Anticommutation bounds for the Ising–Dzyaloshinskii–Moriya model on an 8-site fragment of the triangular lattice

With Pauli matrices X, Y, Z on 8 sites, H is the sum of
−3ZᵢZⱼ + XᵢYⱼ − YᵢXⱼ on i–j = 1–2, 1–3, 2–3, 3–4, 3–5, 4–5, 4–6, 5–6, 6–7, 6–8, 7–8
Bound its lowest eigenvalue E₀.

Bounds, including those on the stars' eigenvalues, are rounded outwards (lower ones down, upper ones up). Percentages come from the printed bounds.

The 33 terms alone give E₀ ≥ −11×3 − 22×1 = −55. If strings P anticommute in pairs, (Σ cP)² = Σ c². Split H into such groups, and add up their minima:
  −3Z₁Z₂ + X₂Y₃ ≥ −√10
  X₁Y₂ − Y₁X₃ − 3Z₂Z₃ ≥ −√11
  −Y₁X₂ − 3Z₁Z₃ − Y₂X₃ ≥ −√11
  X₁Y₃ − 3Z₃Z₄ + X₃Y₅ ≥ −√11
  X₃Y₄ − Y₃X₅ − 3Z₄Z₅ ≥ −√11
  −Y₃X₄ − 3Z₃Z₅ − Y₄X₅ ≥ −√11
  X₄Y₅ − 3Z₄Z₆ + X₅Y₆ ≥ −√11
  X₄Y₆ − Y₅X₆ − 3Z₆Z₈ ≥ −√11
  −Y₄X₆ − 3Z₅Z₆ − Y₆X₇ ≥ −√11
  −3Z₆Z₇ + X₆Y₈ − Y₇X₈ ≥ −√11
  X₆Y₇ − Y₆X₈ − 3Z₇Z₈ ≥ −√11
  X₇Y₈ ≥ −1
So E₀ ≥ −√10 − 10×√11 − 1 ≥ −37.329.

Halving some terms between two groups does better:
  −3Z₁Z₂ + 0.5X₁Y₃ − Y₂X₃ ≥ −√10.25
  X₁Y₂ − 3Z₁Z₃ + X₂Y₃ ≥ −√11
  −Y₁X₂ + 0.5X₁Y₃ − 1.5Z₂Z₃ ≥ −√3.5
  −Y₁X₃ − 3Z₃Z₄ − Y₃X₅ ≥ −√11
  −1.5Z₂Z₃ − 0.5Y₃X₄ + 0.5X₃Y₅ ≥ −√2.75
  X₃Y₄ + X₄Y₅ − 3Z₄Z₆ ≥ −√11
  −0.5Y₃X₄ + 0.5X₃Y₅ − 1.5Z₄Z₅ ≥ −√2.75
  −3Z₃Z₅ − Y₄X₅ − Y₅X₆ ≥ −√11
  −1.5Z₄Z₅ − 0.5Y₄X₆ + 0.5X₅Y₆ ≥ −√2.75
  X₄Y₆ − 3Z₅Z₆ + X₆Y₈ ≥ −√11
  −0.5Y₄X₆ + 0.5X₅Y₆ − 1.5Z₆Z₇ ≥ −√2.75
  −1.5Z₆Z₇ − 0.5Y₆X₈ + X₇Y₈ ≥ −√3.5
  X₆Y₇ − 0.5Y₆X₈ − 3Z₇Z₈ ≥ −√10.25
  −Y₆X₇ − 3Z₆Z₈ − Y₇X₈ ≥ −√11
So E₀ ≥ −2×√10.25 − 6×√11 − 2×√3.5 − 4×√2.75 ≥ −36.678.

Or split H into stars, each with half of each of one site's bonds. Their lowest eigenvalues are at least −3.001 for {1,2,7,8}, −6.001 for {3,6} and −4.501 for {4,5}, so E₀ ≥ −33.008.

From above, take a stabilizer state with Z₁Z₂ = Z₁Z₃ = Z₃Z₄ = Z₃Z₅ = Z₄Z₆ = Z₆Z₇ = Z₆Z₈ = +1. Then Z₂Z₃ = Z₁Z₂·Z₁Z₃ = +1, Z₄Z₅ = Z₃Z₄·Z₃Z₅ = +1, Z₅Z₆ = Z₃Z₄·Z₃Z₅·Z₄Z₆ = +1 and Z₇Z₈ = Z₆Z₇·Z₆Z₈ = +1. The other 22 terms average 0, as each anticommutes with one of these (X₁Y₂ with Z₁Z₃, Y₁X₂ with Z₁Z₃, X₁Y₃ with Z₁Z₂, Y₁X₃ with Z₁Z₂, X₂Y₃ with Z₁Z₂, Y₂X₃ with Z₁Z₂, X₃Y₄ with Z₁Z₃, Y₃X₄ with Z₁Z₃, …). So E₀ ≤ −11×3 = −33.

Diagonalization certifies −33.00001 ≤ E₀ ≤ −32.99999. Relative to that upper bound, the groups are 11% off, the stars 0.024% and the stabilizer state <0.001%. A moment bound minimizes ⟨H⟩ requiring only ⟨O†O⟩ ≥ 0, for O in the span of 1 and:
  the 24 single Paulis (140 moments after symmetry): E₀ ≥ −52.200, 58% off
  the 33 terms, knowing only which anticommute (Lovász): E₀ ≥ −36.285, 10% off
  the terms, with their true products (376 moments): E₀ ≥ −33.0001, <0.001% off
  + all strings on a site or bond (1452 moments, 0.7 s): E₀ ≥ −33.0001, <0.001% off
  + products of touching terms (3666 moments, 11 s): E₀ ≥ −33.0001, <0.001% off

Uncertified means of each type of term:
term | Lovász | last relaxation | a ground state
ZZ | 0.910 | 1.000 | 1.000
XY | −0.284 | 0.000 | 0.000
YX | 0.284 | 0.000 | 0.000